Density-matrix conditions for tetramethyleneethane in the Pariser–Parr–Pople model

The molecule is C₆H₈, with the SMILES [CH2]C(=C)C([CH2])=C. Its six carbons, numbered in that order, have one π orbital each, and the five bonds are 1–2–3, 4–5, 2–4 and 4–6. The Hamiltonian is H = −t Σ hᵢⱼ + U Σ nᵢ↑nᵢ↓ + Σ Vᵢⱼ(nᵢ − 1)(nⱼ − 1), where hᵢⱼ = Σσ (c†ᵢσ cⱼσ + h.c.) hops along a bond. Here t = 2.4 eV and U = 11.13 eV. The geometry is idealized as flat, with bonds of 1.4 Å and 120° angles; 1–2–4–5 is trans. The last sum has each pair of atoms once. At r Å apart, Vᵢⱼ is the Mataga–Nishimoto form U/(1 + Ur/14.4) rounded to 0.01 eV, which at the shortest distances gives 5.35 eV at 1.40 Å, 3.87 eV at 2.425 Å and 3.52 eV at 2.80 Å.

We bound E₀, the lowest energy of this finite lattice model with six π electrons and any spin, by minimizing ⟨H⟩ under conditions that every two-electron density matrix obeys. The dual solutions are verified in interval arithmetic.

Bounds are rounded outwards (lower ones down, upper ones up). Gaps, gains and their percentages come from the printed numbers.

The Hückel levels are ±4.800, ±2.400 and 0 (twice) eV, so six free electrons leave an open shell, with two in the two orbitals at 0 eV. The best determinant found, which breaks spin symmetry with |n↑ − n↓| up to 0.77, gives E₀ ≤ −7.883 eV and a Lanczos vector of spin 0 over 400 determinants gives E₀ ≤ −8.713 eV, a correlation energy of 0.830 eV.

Averaged over spin rotations and the four permutations of the atoms that preserve H, the one- and two-electron density matrices have 117 distinct entries, which fix ⟨H⟩ and are tied by ⟨Σnᵢ⟩ = 6 and ⟨c†c(Σnᵢ − 6)⟩ = 0. Condition D asks for ⟨A†A⟩ ≥ 0 for every combination A of products cc, which gives blocks of 21 singlet and 15 triplet pairs. Alone, it lets all 15 electron pairs take the ground state of two electrons with the one-body terms divided by 5, after the products of charges are expanded. That energy is at least −6.0774 eV for a singlet and −6.0363 eV for a triplet, so E₀ ≥ 62.77 + 15×(−6.0774) = −28.3910 eV. This puts 3.96 electrons in one orbital.

Q does the same for c†c†, and G for c†c less a constant, with 36 charge and 36 spin operators. T1 and T2 ask for ⟨A†A + AA†⟩ ≥ 0 with A made of ccc or of c†cc, in which three-electron terms cancel; T2 has 216 spin-½ and 90 spin-3/2 operators. Symmetry splits the blocks further.

conditions | largest block | seconds | E₀ ≥ | gap/correlation energy
DQ | 8 | 0.06 | −10.972 | 272%
DG | 10 | 0.1 | −9.026 | 38%
DQG | 10 | 0.2 | −8.958 | 30%
DQG + T1 | 18 | 0.3 | −8.767 | 6.5%
DQG + T2 terms within a bond | 11 | 0.2 | −8.958 | 30%
DQG + T2 terms on any two atoms | 26 | 0.3 | −8.832 | 14%
DQG + T1 + T2 | 56 | 1.3 | −8.740 | 3.3%

The optima found violate the missing conditions by these lowest eigenvalues, for A with a unit vector of coefficients over distinct products of spin orbitals.

optimum | Q (singlet, triplet) | G (charge, spin) | T1 (spin ½, 3/2) | T2 (spin ½, 3/2)
D | −1.9, −1.9 | −5.4, −7.9 | −2.0, −2.0 | −7.9, −7.9
DQ | imposed | −1.3, −0.64 | −0.43, −0.32 | −1.2, −0.93
DG | −0.039, −0.0056 | imposed | −0.042, −0.035 | −0.066, −0.045
DQG | imposed | imposed | −0.027, −0.034 | −0.040, −0.045
DQG + T1 | imposed | imposed | imposed | −0.0026, −0.0041

A most violated T2 operator at the DQG optimum has 0%, 84% and 16% of its weight on one, two and three atoms. Of the 0.218 eV that T1 and T2 gain together, T1 alone brings 88% and T2 within bonds 0%. Taking one block out of DQG lowers its unrounded bound (in eV) by 1.969 for G's charge block, 0.380 for G's spin block, 0.068 for D's singlets and 0.068 for Q's singlets, and by under 0.001 for D's triplets or Q's triplets. Some of the uncertified optimal moments compare with the symmetry-averaged trial state's as follows.

moment | DQ | DQG | all five | trial state
⟨n₁↑n₁↓⟩ | 0.025 | 0.083 | 0.085 | 0.086
⟨n₂↑n₂↓⟩ | 0.075 | 0.156 | 0.165 | 0.166
⟨h₁₂⟩ | 0.412 | 1.165 | 1.159 | 1.164
⟨h₂₄⟩ | 1.102 | 0.662 | 0.671 | 0.660
⟨S₁·S₂⟩ | −0.130 | −0.325 | −0.301 | −0.300
⟨S₂·S₄⟩ | −0.560 | −0.112 | −0.106 | −0.095
natural occupation 2 | 1.230 | 1.819 | 1.802 | 1.806
natural occupation 3 | 1.045 | 1.021 | 1.012 | 1.011
natural occupation 4 | 0.955 | 0.979 | 0.987 | 0.989
natural occupation 5 | 0.770 | 0.181 | 0.198 | 0.194

As the electron number N varies, the first three rungs give these lower bounds.

N | best determinant | trial spin | E₀ ≤ | DQ | DG | DQG | last gap/correlation energy
4 | −7.177 | 0 | −8.226 | −8.775 | −8.286 | −8.275 | 4.7%
5 | −9.301 | 1/2 | −10.250 | −12.176 | −10.974 | −10.908 | 69%
6 | −7.883 | 0 | −8.713 | −10.972 | −9.026 | −8.958 | 30%
7 | 1.829 | 1/2 | 0.880 | −1.046 | −0.734 | 0.222 | 69%
8 | 15.083 | 0 | 14.034 | 13.485 | 13.173 | 13.985 | 4.7%